Strictly correlated electrons in Zr⁸⁺ 1s² (2s,2p)⁸ (3s,3p)⁸ 3d¹⁰ (4s,4p)⁴

In the continuum and atomic units, Zr⁸⁺ is given a spherical model density ρ by Slater's rules, with ζ rounded to two decimals. Each shell's radial distribution is ∝ r²ⁿ exp(−2ζr): 1s² has n = 1, ζ = 40 − 0.3 = 39.7; (2s,2p)⁸ has n = 2, ζ = (40 − 7·0.35 − 2·0.85)/2 → 17.93; (3s,3p)⁸ has n = 3, ζ = (40 − 7·0.35 − 8·0.85 − 2)/3 → 9.58; 3d¹⁰ has n = 3, ζ = (40 − 9·0.35 − 18)/3 → 6.28; (4s,4p)⁴ has n = 3.7, ζ = (40 − 3·0.35 − 18·0.85 − 10)/3.7 → 3.69. Pairs at distance d repel with w = 1/d. V is the least mean repulsion of any plan, a joint distribution of the 32 positions with density ρ.

Bounds on V are rounded outwards (lower ones down, upper ones up), and percentages come from the printed numbers unless stated otherwise. Lieb and Oxford's integral is replaced by an upper bound, and each ⟨1/r⟩_k is rounded up.

Per electron, the shells have
shell | ⟨1/r⟩ | ⟨r⟩ | ⟨r²⟩ | mean 1/d with itself and later shells
1s | 39.7 | 0.0378 | 0.00190 | 24.81, 8.765, 3.193, 2.093, 0.9973
2sp | 8.96 | 0.139 | 0.0233 | 6.514, 3.123, 2.083, 0.9972
3sp | 3.19 | 0.365 | 0.153 | 2.473, 1.898, 0.9914
3d | 2.09 | 0.557 | 0.355 | 1.621, 0.9666
4sp | 0.997 | 1.14 | 1.45 | 0.7939
The Hartree energy is U = ½∬ρρ/d ≈ 2·24.81 + 16·8.765 + 16·3.193 + 20·2.093 + 8·0.9973 + 32·6.514 + 64·3.123 + 80·2.083 + 32·0.9972 + 32·2.473 + 80·1.898 + 32·0.9914 + 50·1.621 + 40·0.9666 + 8·0.7939 ≈ 1286. The unrounded terms give 1286.444, which is used below.

Lieb and Oxford's inequality gives V ≥ U − 1.68∫ρ^(4/3) ≥ U − 1.68·134.7 ≥ 1060.

A simple plan puts electron k in the k-th concentric shell of unit charge, in a random direction. By Newton's theorem it sees the inner ones as central charges, so V ≤ Σ(k − 1)⟨1/r⟩_k ≤ 1·23.7 + 2·15.5 + 3·11.8 + 4·9.75 + 5·8.37 + 6·7.32 + 7·6.47 + 8·5.73 + 9·5.09 + 10·4.53 + 11·4.06 + 12·3.68 + 13·3.36 + 14·3.10 + 15·2.88 + 16·2.69 + 17·2.52 + 18·2.37 + 19·2.23 + 20·2.09 + 21·1.97 + 22·1.85 + 23·1.73 + 24·1.62 + 25·1.50 + 26·1.38 + 27·1.25 + 28·1.12 + 29·0.965 + 30·0.809 + 31·0.612 ≤ 1200.

Upper bounds. The mean number N(r) within r is 1, 2, … at r = 0.0323, 0.0545, 0.0757, 0.0943, 0.111, 0.128, 0.146, 0.165, 0.186, 0.209, 0.234, 0.260, 0.286, 0.311, 0.336, 0.361, 0.385, 0.411, 0.437, 0.464, 0.494, 0.525, 0.560, 0.599, 0.644, 0.697, 0.763, 0.848, 0.962, 1.13, 1.38. Cut ρ into 3200 thin shells of equal weight, deal them into 100 equally likely configurations, optimize each one's angles and rotate it at random. Placing electrons at N(r) = t, 1 + t, 2 + t, … for 0 < t < 1 gives V ≤ 1100.63, the zigzag t, 2 − t, 2 + t, 4 − t, 4 + t, … gives 1099.06, and annealing the deal gives 1098.62 (44 s).

Lower bounds. Suppose w ≥ g = u(r) + u(r′) + Σ_{l≤L} K_l(r, r′) P_l(cos θ) at all radii and mutual angles θ, where each kernel K_l is positive semidefinite. Summed over all pairs and self-pairs, its term is a sum of squared multipole moments, which average at least those of ρ (zero for l > 0). So V ≥ 31∫ρu + ½∬ρρK₀ − ½Σ∫ρK_l(r, r). A semidefinite program finds g in 22 radial splines, and interval arithmetic checks it everywhere, lowering it slightly where needed. Gaps to the best plan are relative to U − V ≈ 188:
L | unknowns | V ≥ | gap | time | g at r = r′ = 0.36
0 | 253 | 841.09 | 137% | 11 s | 1.39
1 | 506 | 1045.09 | 28% | 24 s | 1.96 + 0.87 cos θ
2 | 759 | 1081.07 | 9.3% | 29 s | 2.14 + 1.15 cos θ + 0.40 P₂
3 | 1012 | 1094.61 | 2.1% | 35 s | 2.27 + 1.39 cos θ + 0.68 P₂ + 0.25 P₃
4 | 1265 | 1097.22 | 0.74% | 42 s | 2.32 + 1.48 cos θ + 0.81 P₂ + 0.35 P₃ + 0.10 P₄
6 | 1771 | 1097.71 | 0.48% | 46 s | 2.35 + 1.55 cos θ + 0.90 P₂ + 0.44 P₃ + 0.16 P₄ + 0.04 P₅
8 | 2277 | 1097.77 | 0.45% | 72 s | 2.35 + 1.55 cos θ + 0.89 P₂ + 0.43 P₃ + 0.16 P₄ + 0.04 P₅
Terms of g under 0.005 in size are left out.

So 1097.77 ≤ V ≤ 1098.62, and rounding outwards, −188.68 ≤ V − U ≤ −187.82. What follows is uncertified. In the best plan, multipole fluctuations account for 3% of the unrounded gap (l = 1), 5% (l = 2), 4% (l = 3), 5% (l = 4), 2% (l = 5) and 2% (l = 7). The rest is any other l, w − g on the plan's pairs, and discretization. The point-charge-plus-continuum model of V − U, −1.451∫ρ^(4/3) + 0.005317∫|∇ρ|²/ρ^(4/3) ≈ −195.15 + 7.17 = −187.98, lies inside that bracket.

The bound's derivative approximates the Kantorovich potential v = δV/δρ; a trap −v would balance the repulsion. The last three columns are averages over the best plan, for an electron at r and for the count within r:
r | N(r) | ρ | v − v(1.9) | r² × outward force | distance to nearest neighbour | count's variance
0.014 | 0.21 | 13293 | 134 | 0.05 | 0.065 | 0.2
0.024 | 0.61 | 6308 | 131 | 0.20 | 0.060 | 0.2
0.095 | 4.04 | 504 | 102 | 3.20 | 0.094 | 0.2
0.15 | 7.24 | 192 | 84.8 | 5.92 | 0.13 | 0.4
0.23 | 10.85 | 59 | 67.5 | 9.46 | 0.18 | 0.6
0.32 | 14.36 | 31 | 54.0 | 13.02 | 0.24 | 1.0
0.4 | 17.58 | 20 | 45.0 | 15.94 | 0.29 | 1.0
0.5 | 21.21 | 10 | 36.3 | 18.95 | 0.35 | 0.6
0.62 | 24.49 | 4.6 | 28.4 | 21.92 | 0.42 | 1.0
0.85 | 28.03 | 1.1 | 18.1 | 25.41 | 0.58 | 0.9
1.5 | 31.31 | 0.078 | 4.15 | 29.18 | 1.1 | 0.2
1.9 | 31.83 | 0.014 | 0 | 30.08 | 1.4 | 0.1

How closely the rounded series for g follow w at r = r′ = 0.36 (rounded and not yet lowered, they can slightly exceed it):
θ | w | L = 1 | L = 2 | L = 4 | L = 8
15° | 10.64 | 2.80 | 3.61 | 4.83 | 5.12
30° | 5.37 | 2.71 | 3.39 | 4.22 | 4.38
45° | 3.63 | 2.58 | 3.05 | 3.47 | 3.51
60° | 2.78 | 2.40 | 2.67 | 2.78 | 2.78
75° | 2.28 | 2.19 | 2.28 | 2.27 | 2.28
90° | 1.96 | 1.96 | 1.94 | 1.95 | 1.97
105° | 1.75 | 1.73 | 1.68 | 1.75 | 1.75
120° | 1.60 | 1.53 | 1.52 | 1.60 | 1.60
150° | 1.44 | 1.21 | 1.39 | 1.43 | 1.44
180° | 1.39 | 1.09 | 1.39 | 1.40 | 1.38

Each program's dual is a relaxed pair distribution. In any plan 32 + 2⟨Σ_{i<j} P_l(cos θ)⟩ is a mean square, but these distributions need to keep it nonnegative only for l ≤ L:
l | L = 1 | L = 2 | L = 4 | L = 8 | plan
1 | 0.1 | 0.3 | 0.2 | 0.2 | 0.2
2 | −449 | 0.8 | 2.0 | 2.0 | 2.2
3 | 75 | −441 | 1.7 | 1.5 | 3
4 | 380 | 331 | 8 | 9 | 9
5 | −20 | 8 | −136 | 26 | 23
6 | −238 | 317 | 200 | 83 | 70